A particle in a polyiamond of 32 triangles

·· ▲A ▼B ▲C ▼D ▲E ▼F ▲G ··
▲H ▼I ▲J ▼K ▲L ▼M ▲N ▼O ▲P
▼Q ▲R ▼S ▲T ▼U ▲V ▼W ▲X ▼Y
·· ▼Z ▲a ▼b ▲c ▼d ▲e ▼f ··

These equilateral triangles of side 1 are joined along their common edges. Bound the lowest eigenvalue λ₁ of the continuum −∇² with hard walls. Which corners limit the accuracy?

Bounds are rounded outwards (lower ones down, upper ones up), and the tabulated levels μ are rounded down. Gaps come from the printed bounds.

The area is 8√3, so Faber–Krahn gives λ₁ ≥ 1.311. Along the three lattice directions, chord lengths ℓ are at most (5, 4, 4) in J, K, L, M, N, S, T, U, V and W; (4, 4, 4) in C, D, E, b, c and d; (5, 4, 3) in I, O, R and X. Each chord costs at least π²/ℓ², |∇ψ|² is 2/3 of the three squared derivatives' sum, and no triangle, listed or not, has a smaller Σ1/ℓ² than the first, so λ₁ ≥ (2π²/3)(1/25 + 1/16 + 1/16) ≥ 1.085.

Crouzeix–Raviart functions are linear on each triangle and match only at edge midpoints. Their lowest level μ obeys μu = 16u − 4s, where s sums u over the other edges of an edge's two triangles. By Collatz–Wielandt, the largest s/u for any positive u on the 41 inner edges bounds μ from below:

edge | u | s | s/u ≤
AB | 13 | 21 + 24 = 45 | 3.462
AI | 21 | 13 + 21 + 43 = 77 | 3.667
BC | 24 | 13 + 27 + 48 = 88 | 3.667
CD | 27 | 24 + 48 + 27 = 99 | 3.667
CK | 48 | 24 + 27 + 58 + 67 = 176 | 3.667
DE | 27 | 27 + 24 + 48 = 99 | 3.667
EF | 24 | 27 + 48 + 13 = 88 | 3.667
EM | 48 | 27 + 24 + 67 + 58 = 176 | 3.667
FG | 13 | 24 + 21 = 45 | 3.462
GO | 21 | 13 + 43 + 21 = 77 | 3.667
HI | 21 | 21 + 12 + 43 = 76 | 3.620
HQ | 12 | 21 + 21 = 42 | 3.500
IJ | 43 | 21 + 21 + 58 + 55 = 155 | 3.605
JK | 58 | 48 + 43 + 55 + 67 = 213 | 3.673
JS | 55 | 43 + 58 + 43 + 58 = 202 | 3.673
KL | 67 | 48 + 58 + 67 + 73 = 246 | 3.672
LM | 67 | 48 + 67 + 73 + 58 = 246 | 3.672
LU | 73 | 67 + 67 + 67 + 67 = 268 | 3.672
MN | 58 | 48 + 67 + 43 + 55 = 213 | 3.673
NO | 43 | 21 + 58 + 55 + 21 = 155 | 3.605
NW | 55 | 58 + 43 + 58 + 43 = 202 | 3.673
OP | 21 | 21 + 43 + 12 = 76 | 3.620
PY | 12 | 21 + 21 = 42 | 3.500
QR | 21 | 12 + 43 + 21 = 76 | 3.620
RS | 43 | 55 + 21 + 21 + 58 = 155 | 3.605
RZ | 21 | 21 + 43 + 13 = 77 | 3.667
ST | 58 | 55 + 43 + 67 + 48 = 213 | 3.673
TU | 67 | 73 + 58 + 48 + 67 = 246 | 3.672
Tb | 48 | 58 + 67 + 24 + 27 = 176 | 3.667
UV | 67 | 73 + 67 + 58 + 48 = 246 | 3.672
VW | 58 | 55 + 67 + 48 + 43 = 213 | 3.673
Vd | 48 | 67 + 58 + 27 + 24 = 176 | 3.667
WX | 43 | 55 + 58 + 21 + 21 = 155 | 3.605
XY | 21 | 12 + 43 + 21 = 76 | 3.620
Xf | 21 | 43 + 21 + 13 = 77 | 3.667
Za | 13 | 21 + 24 = 45 | 3.462
ab | 24 | 48 + 13 + 27 = 88 | 3.667
bc | 27 | 48 + 24 + 27 = 99 | 3.667
cd | 27 | 48 + 27 + 24 = 99 | 3.667
de | 24 | 48 + 27 + 13 = 88 | 3.667
ef | 13 | 21 + 24 = 45 | 3.462

So μ ≥ 16 − 4×202/55 = 72/55, from JS and NW. Liu's bound 1/λ₁ ≤ 1/μ + (0.1893h)² allows for what such functions miss on triangles of side h. With h = 1 it gives λ₁ ≥ 1.250. From above, take a continuous piecewise linear ψ with these values on the lattice with h = 1/2, where dots lie on the wall:

         ·   ·   ·   ·   ·   ·   ·
       ·   3   5   6   6   5   3   ·
     ·   4   8  10  11  10   8   4   ·
   ·   4   8  12  14  14  12   8   4   ·
 ·   3   7  11  14  15  14  11   7   3   ·
   ·   4   8  12  14  14  12   8   4   ·
     ·   4   8  10  11  10   8   4   ·
       ·   3   5   6   6   5   3   ·
         ·   ·   ·   ·   ·   ·   ·

With Σψ² = 3897 and Σψψ′ = 10696 over neighbouring pairs, λ₁ ≤ 32(11691 − 10696)/(11691 + 10696) ≤ 1.423. On finer meshes, the same two methods give:

h | edges | μ | lower | upper | gap/upper | time
1/2 | 178 | 1.377 | 1.360 | 1.414 | 3.8% | 10 ms
1/4 | 740 | 1.383 | 1.378 | 1.393 | 1.1% | 20 ms
1/8 | 3016 | 1.3849 | 1.3838 | 1.3874 | 0.26% | 50 ms
1/16 | 12176 | 1.38536 | 1.38509 | 1.38599 | 0.065% | 0.7 s (also bounding λ₂ to λ₅)

The finest mesh also proves λ₂ ≥ ρ = 3.03. For a normalized trial state u of energy Λ < ρ and a field σ with div σ = −Λu, let η² = ∫|σ − ∇u|². Lehmann–Goerisch gives 1/λ₁ ≤ 1/Λ + ρη²/(Λ²(ρ − Λ)).

degree | triangles | η² | lower | upper Λ | gap/upper | time
2 | 128 | 0.000472 | 1.38509 | 1.385967 | 0.063% | 10 ms
4 | 128 | 6.9×10⁻⁶ | 1.385511 | 1.3855247 | 0.00099% | 20 ms
2 | 152, graded | 0.00025 | 1.38530 | 1.38577 | 0.034% | 10 ms
4 | 176, graded | 1.7×10⁻⁷ | 1.3855191 | 1.3855195 | 2.9×10⁻⁵% | 20 ms

At a corner of angle θ, ψ grows as r to the power 180°/θ. With degree 4 and no grading, the small triangles that touch singular corners hold these shares of η²:

corner shared by | angle | exponent | share
ef | 120° | 3/2 | 17.6%
Za | 120° | 3/2 | 17.6%
FG | 120° | 3/2 | 17.6%
AB | 120° | 3/2 | 17.6%
PY | 120° | 3/2 | 14.7%
HQ | 120° | 3/2 | 14.7%

The rest of the mesh holds 0.2%.